Two-orbital bosons with pair exchange on the square lattice at filling 1

Each site of the infinite square lattice holds any number of bosons a and b, with n = n_a + n_b. A site has 4 neighbours.
H = −Σ_⟨ij⟩ K_ij + Σ u_i, with K_ij = a_i†a_j + b_i†b_j + h.c. and u = 12n(n − 1) − 4(a†² + b†²)(a² + b²).
Bound e, the lowest energy per site at mean density ⟨n⟩ = 1.

Bounds and percentage ranges are rounded outwards (lower ends down, upper ends up). Gaps and other percentages come from the printed numbers.

Anderson's bound writes H as a sum of overlapping cluster Hamiltonians h, each at least its lowest level. Single bonds need no chemical potential here. Each h conserves N = Σ n, so small N can be diagonalized (levels at or near the minimum are rounded down, to certified floors). For the tail of large N, h is bounded by a sum of one-site floors, since ±K_ij ≤ n_i + n_j, and (a†² + b†²)(a² + b²) ≤ n² gives u ≥ −12n + 8n².
A bond has h = −K₁₂ + ¼(u₁ + u₂). On |b, b⟩, |a, b⟩, |a, a⟩, |b², 0⟩, |ab, 0⟩, |a², 0⟩ (symmetrized) it is [0, 0, 0, −2, 0, 0; 0, 0, 0, 0, −2, 0; 0, 0, 0, 0, 0, −2; −2, 0, 0, 4, 0, −2; 0, −2, 0, 0, 6, 0; 0, 0, −2, −2, 0, 4]. For N = 0…3 the lowest levels are 0, −1, −1.2361, 0.353. For whole n the floor is 2n² − 4n ≥ 2n − 4 on each end, so h ≥ 2N − 8, which is at least 0 from N = 4 on. So e ≥ 2 × (−1.2361) ≥ −2.473.

For the star of bonds around a site, let h be 0.6u − 1.85n at the centre, plus the mean of 0.4u − 0.61n − 2K over its 4 neighbours. For N = 0…8 the lowest levels are 0, −2.313, −3.141, −3.541, −3.812, −3.8138, −3.553, −3.006, −2.319, and none is below −1.173 from there to N = 11. For whole n the floor is 4.8n² − 11.05n ≥ 2n − 8.25 on the centre and 0.8n² − 1.8525n ≥ 2n − 4.505 on each of 4 tips, so h ≥ 2N − 26.27, which is at least −2.27 from N = 12 on. The stars add up to H with u replaced by u − 2.46n, so e ≥ 2.46 − 3.8138 ≥ −1.354.

Trial states bound e from above. The best Gutzwiller product of one-site states that was found has probabilities P(0), P(1), … ≈ 0.148, 0.706, 0.143, 0.003, <0.001, … with a condensate amplitude of 0.75. From its unrounded amplitudes, on-site energy 1.452 and hopping −2.264 give e ≤ −0.812. Products of clusters of 2 sites, holding 1/4 of the bonds, give −0.854. Those of 3 sites, holding 1/3 of the bonds, give −0.869.

In the table, a cluster's bonds first have equal weights within a class, each with its share of its ends. Then each u, n and bond gets its own weight. The chemical potential is optimized for every entry. Sectors up to the listed N are certified one by one, on symmetric states, which hold the lowest level by Perron–Frobenius. Gaps from the reweighted bounds to −0.869 are relative to T = 2.29, the size of the hopping energy in the cluster product.
clusters | sites | N ≤ | states in the largest sector | e ≥ (equal) | e ≥ (reweighted) | gap | seconds
bonds | 2 | 18 | 670 | −2.473 | −2.473 | 70% | 0.2
pairs of adjacent bonds | 3 | 7 | 416 | −1.768 | −1.739 | 38% | 0.1
4-rings | 4 | 8 | 939 | −1.607 | −1.607 | 32% | 0.2
stars | 5 | 12 | 17426 | −1.371 | −1.354 | 21% | 4

Once averaged over the lattice's symmetries, a state has the same ⟨n⟩, ⟨u⟩ and ⟨K⟩ throughout each class, and reweighting exploits that. The optimum of the equally weighted stars has these uncertified averages:
part | averages | its best share of the class's u or K
α: 1 site of degree 4 | ⟨n⟩ = 1.00, ⟨u⟩ = 1.42 | 0.60
β: 4 sites of degree 1 | ⟨n⟩ = 1.00, ⟨u⟩ = 1.10 | 0.40
4 bonds α–β | ⟨K⟩ = 1.31 | 1.00
After reweighting, ⟨u⟩ = 1.30 on sites and ⟨K⟩ = 1.32 on bonds. Leaving the weights of n or of u unoptimized gives −1.357 or −1.371. With all weights free, also making equivalent sites agree on every P(n) up to n = 4 gives −1.348. At the reweighted optimum (−1.354) the 5-site cluster has N = 5, and P(n) ≈ 0.139, 0.723, 0.136, 0.002, <0.001, … on a site of degree 4, against 0.146, 0.710, 0.142, 0.002, <0.001, … in the cluster product. Thus −1.348 ≤ e ≤ −0.869, and the Gutzwiller bound is too high by 2.4% to 24% of T.

With the hopping scaled by s, using reweighted 4-rings:
s | e ≥ | Gutzwiller e ≤
1/4 | −0.104 | 0.000
1/2 | −0.425 | −0.010
3/4 | −0.946 | −0.307
5/4 | −2.353 | −1.422
3/2 | −3.153 | −2.100
2 | −4.849 | −3.595
As e is concave in s, the true hopping energy at s = 1 is at least (−4.849 + 0.869)/1 = −3.98 and at most (−0.869 + 0.104)/0.75 = −1.02.